Ground-state bootstrap of a chain of quartic oscillators

On the whole of ℝ⁴, with ħ = 1, H = 0.5p_x² + 0.125p_y² + 0.5p_z² + 0.5p_w² + V and
  V = 0.5(x² + y² + z² + w²) + (x⁴ + y⁴ + z⁴ + w⁴) + 3(y − z)² + [(x − y)² + (z − w)²].
Bound the ground energy E₀ on both sides.

Bounds, including derived ones, are rounded outwards (lower ones down, upper ones up). Widths and growth factors come from the printed numbers, and keep two significant digits.

Expanded, V = x⁴ + y⁴ + z⁴ + w⁴ + 1.5x² − 2xy + 4.5y² − 6yz + 4.5z² − 2zw + 1.5w². The ground state is invariant under (x, y, z, w) → (−x, −y, −z, −w). The partial derivatives of V are
  V_x = 4x³ + 3x − 2y
  V_y = 4y³ − 2x + 9y − 6z
  V_z = 4z³ − 6y + 9z − 2w
  V_w = 4w³ − 2z + 3w
Stationarity, ⟨[H, O]⟩ = 0, gives
  O = xp_x: ⟨p_x²⟩ = 4⟨x⁴⟩ + 3⟨x²⟩ − 2⟨xy⟩
  O = yp_y: ⟨p_y²⟩ = 16⟨y⁴⟩ − 8⟨xy⟩ + 36⟨y²⟩ − 24⟨yz⟩
  O = zp_z: ⟨p_z²⟩ = 4⟨z⁴⟩ − 6⟨yz⟩ + 9⟨z²⟩ − 2⟨zw⟩
  O = wp_w: ⟨p_w²⟩ = 4⟨w⁴⟩ − 2⟨zw⟩ + 3⟨w²⟩
  O = 0.25xp_y − yp_x: −4⟨x³y⟩ + ⟨xy³⟩ − 0.5⟨x²⟩ − 0.75⟨xy⟩ − 1.5⟨xz⟩ + 2⟨y²⟩ = 0
  O = xp_z − zp_x: −4⟨x³z⟩ + 4⟨xz³⟩ − 6⟨xy⟩ + 6⟨xz⟩ − 2⟨xw⟩ + 2⟨yz⟩ = 0
So E₀ = ⟨ε⟩, with ε = 3x⁴ + 3y⁴ + 3z⁴ + 3w⁴ + 3x² − 4xy + 9y² − 12yz + 9z² − 4zw + 3w².

Every state has ⟨O†O⟩ ≥ 0, and the ground state also has ⟨O†[H, O]⟩ ≥ 0, as O cannot lower its energy. For O = ∂_x + W, with a polynomial W, these are ⟨P⟩ ≥ 0 and ⟨N⟩ ≥ 0, where
  P = xV_x + W² − W_x, N = ½V_xx − 2WV_x + 0.5W_x² + 0.125W_y² + 0.5W_z² + 0.5W_w², and likewise in the other variables, with their own ⟨p²⟩ from above as the first term of P.

From below:
  O = ∂_x + 2x − 0.6y: P₁ = 4x⁴ + 7x² − 4.4xy + 0.36y² − 2
  O = ∂_y − 0.6x + 5.3y − 1.4z − 0.2w: P₂ = 16y⁴ + 0.36x² − 14.36xy + 1.68xz + 0.24xw + 64.09y² − 38.84yz − 2.12yw + 1.96z² + 0.56zw + 0.04w² − 5.3
  O = ∂_z − 1.4y + 3z − 0.4w: P₃ = 4z⁴ + 1.96y² − 14.4yz + 1.12yw + 18z² − 4.4zw + 0.16w² − 3
  O = ∂_w − 0.2y − 0.4z + 2w: P₄ = 4w⁴ + 0.04y² + 0.16yz − 0.8yw + 0.16z² − 3.6zw + 7w² − 2
  ε − 0.5P₁ − 0.125P₂ − 0.5P₃ − 0.5P₄ = x⁴ + y⁴ + z⁴ + w⁴ − 0.545x² − 0.005xy − 0.21xz − 0.03xw − 0.19125y² − 0.025yz + 0.105yw − 0.325z² − 0.07zw − 0.585w² + 4.1625
This is 3.86 plus a sum of squares, whose exact Gram matrix has size 11.
Hence E₀ ≥ 3.86.

Give weight 1 to x, y, z and w and weight 2 to each momentum. Both conditions, for all O up to a total weight, and stationarity, for products of two such O, form a semidefinite program in the moments. Its least and greatest ⟨H⟩ bound E₀, and its duals are checked exactly. The width between the bounds is relative to the zero-point energy, E₀ − min V ≈ 4.27.

constraints | free moments | lower | upper | width | seconds
⟨V⟩ with position moments only | 45 | 0 | none | — | 0.05
weight 2, without ⟨O†[H, O]⟩ ≥ 0 | 39 | 3.96 | none | — | 0.07
weight 2 (19 operators) | 39 | 3.96 | 4.75 | 0.19 | 0.1
weight 3 (55 operators) | 143 | 4.2679 | 4.287 | 0.0045 | 3

Trial states give E₀ ≤ 4.43 (Hartree product) and E₀ ≤ 4.2691 (15 oscillator states a variable). The bootstrap's upper bound passes the first at weight 3.

With constraints left out at weight 3, each bound's distance from the opposite end of the best interval, [4.2679, 4.2691], grows by the factor in brackets:

restriction | lower | upper
momenta appear in no product | 4.2646 (×3.8) | 4.61 (×18)
no O above weight 2 mixes three variables | 4.2679 (×1.0) | 4.287 (×1.0)
⟨O†[H, O]⟩ ≥ 0 only to weight 2, stationarity kept | 3.96 (×260) | 4.75 (×25)
⟨O†O⟩ only to weight 2 | 3.99 (×230) | 4.75 (×25)
no O of weight 3 acts on w | 4.15 (×99) | 4.45 (×9.5)

The same constraints bound other means. The further columns are uncertified.

mean of | certified at weight 3 | a loose optimum at weight 2, without ⟨O†[H, O]⟩ ≥ 0 | Hartree product state
x² | [0.2179, 0.2220] | 0.2636 | 0.22
y² | [0.0990, 0.1002] | 0.11 | 0.079
z² | [0.1739, 0.1756] | 0.20 | 0.15
w² | [0.2186, 0.2229] | 0.27 | 0.22
xy | [0.0230, 0.0248] | 0.037 | 0 within 10⁻⁴
zw | [0.0290, 0.0311] | 0.047 | 0 within 10⁻⁴
yw | [0.0113, 0.0132] | 0.022 | 0 within 10⁻⁴
x⁴ | [0.1373, 0.1426] | 0.06946 | 0.13
p_x² | [1.167, 1.179] | 0.99 | 1.17

The loose optimum has ⟨x⁴⟩/⟨x²⟩² = 1.00, as if |x| took a single value, while the true ratio is in [2.78, 3.01]. O = 0.13x + y + 0.17z + 0.08w − 0.01x³ has zero mean, ⟨O[H, O]⟩ ≤ 0.1504 and ⟨O²⟩ ≥ 0.1317, so E₁ − E₀ ≤ 1.142 (diagonalization gives 1.127). The harmonic approximation min V + ½Σω, with min V ≈ 0 and ω ≈ 0.73, 1.61, 1.87, 3.26, gives 3.735, which is provably too low.